Three different atoms in a one-dimensional trap

Atoms A, B and C of masses 1, 3 and 3 move on a continuous line, each in a harmonic trap with ħ = ω = 1. Pairs repel by gδ(x − x′), with g(AB) = 0.5, g(AC) = 2 and g(BC) = 5. E is the lowest level of odd parity of the internal motion, without the centre of mass's ½.

Bounds are rounded outwards (lower ones down, upper ones up). Gaps come from the printed numbers.

In mass-scaled coordinates this is a plane oscillator, where a pair of reduced mass μ makes a δ line of strength γ = g√μ: 0.5√(3/4) = 0.43301 for AB, 2√(3/4) = 1.7321 for AC and 5√(3/2) = 6.1237 for BC. Each ordering fills a wedge of angle φ, with cos²φ = (3/4) × (3/4)/1² = 9/16 (41.410°) for BAC, cos²φ = (3/4) × (3/2)/3² = 1/8 (69.295°) for ABC and cos²φ = (3/4) × (3/2)/3² = 1/8 (69.295°) for ACB. Free levels are 2, 2, 4, 4, 4, 4, 6, 6, …, and hard cores on all three pairs give 1 + 180°/69.295° in ABC, so 2 ≤ E ≤ 3.598.

In the free states with (1, 0) and (0, 1) quanta along and across AB, √π V = 0.43301 × [[1, 0], [0, 0]] + 1.7321 × [[9/16, 0.4961], [0.4961, 7/16]] + 6.1237 × [[1/8, −0.3307], [−0.3307, 7/8]] ≈ [[2.173, −1.166], [−1.166, 6.116]], with eigenvalues 1.854 and 6.435, so first order estimates 2 + 1.854/√π = 3.046.

Weinstein weakens each line by letting it act on only n Hermite modes. With G their free resolvent, each negative eigenvalue of 1/γ + G(ε) is a level lifted above ε. Take ε = 2.62 and the mode x exp(−x²/2), which leaves 1.12 for the motion across. On one line G = Γ(−0.31)/2Γ(0.19) = −0.43733. Between lines whose directions differ by θ, √π G = Σⱼ C(2j, j) 4⁻ʲ cos²ʲ⁻¹θ (cos²θ − 2j sin²θ)/(2j + 2 − ε):
AB and AC, θ = 41.410°: √(9/16) × [−1/0.62 − (5/32)/1.38 − (513/2048)/3.38 − 0.204/5.38 − 0.143/7.38 + …], so the whole series gives G = −0.79495
AB and BC, θ = 69.295°: √(1/8) × [−1/0.62 − (13/16)/1.38 − (81/512)/3.38 − (205/8192)/5.38 − 0.00367/7.38 + …], so G = −0.44955
AC and BC, θ = 180° − 69.295°: −√(1/8) × [−1/0.62 − (13/16)/1.38 − (81/512)/3.38 − (205/8192)/5.38 − 0.00367/7.38 + …], so G = 0.44955.
On AB, AC and BC, 1/γ + G = [[2.30940 − 0.43733, −0.79495, −0.44955], [−0.79495, 0.57735 − 0.43733, 0.44955], [−0.44955, 0.44955, 0.16330 − 0.43733]], with eigenvalues −0.564, −0.012 and 2.31. Of two free levels under 2.62, none can stay, so E ≥ 2.62. At 2.67, [[1.949, −0.747, −0.430], [−0.747, 0.217, 0.430], [−0.430, 0.430, −0.197]] lifts one of two, too few.

Rayleigh–Ritz with polynomials in each wedge's polar coordinates gives upper bounds. Gaps are relative to the shift from 2, about 0.632.
n | trial functions | lower | upper | gap | time
1 | 6 | 2.62 | 2.74 | 19% | 70 ms
2 | 18 | 2.6310 | 2.6331 | 0.33% | 70 ms
4 | 60 | 2.63164 | 2.63178 | 0.022% | 90 ms
8 | 126 | 2.631743 | 2.631767 | 0.0038% | 0.13 s
16 | 270 | 2.6317610 | 2.6317654 | 0.00070% | 0.26 s
32 | 432 | 2.63176447 | 2.63176530 | 0.00013% | 0.72 s
So 2.63176447 ≤ E ≤ 2.63176530. Eight modes give 2.387 without AB (whose trial ⟨V⟩ is 0.206), 2.171 without AC (whose trial ⟨V⟩ is 0.152) and 2.071 without BC (whose trial ⟨V⟩ is 0.021).

The same methods enclose the other low levels of this symmetry.
level | free | bounds (lower at n = 8) | all cores hard
second | 2 | [3.092137, 3.092177] | 1 + 180°/69.295° ≈ 3.598 in ACB
third | 4 | [4.145832, 4.145836] | 1 + 180°/41.410° ≈ 5.347 in BAC
fourth | 4 | [4.577706, 4.577773] | 3 + 180°/69.295° ≈ 5.598 in ABC
fifth | 4 | [5.02588, 5.02603] | 3 + 180°/69.295° ≈ 5.598 in ACB
sixth | 4 | [5.263065, 5.263067] | 1 + 360°/69.295° ≈ 6.195 in ABC

Scaling all couplings:
g(AB), g(AC), g(BC) | lower at n = 16 | upper
0.05, 0.2, 0.5 | 2.0984333 | 2.0984335
0.25, 1, 2.5 | 2.3952459 | 2.3952472
1, 4, 10 | 2.9064330 | 2.9064422
5, 20, 50 | 3.406534 | 3.406547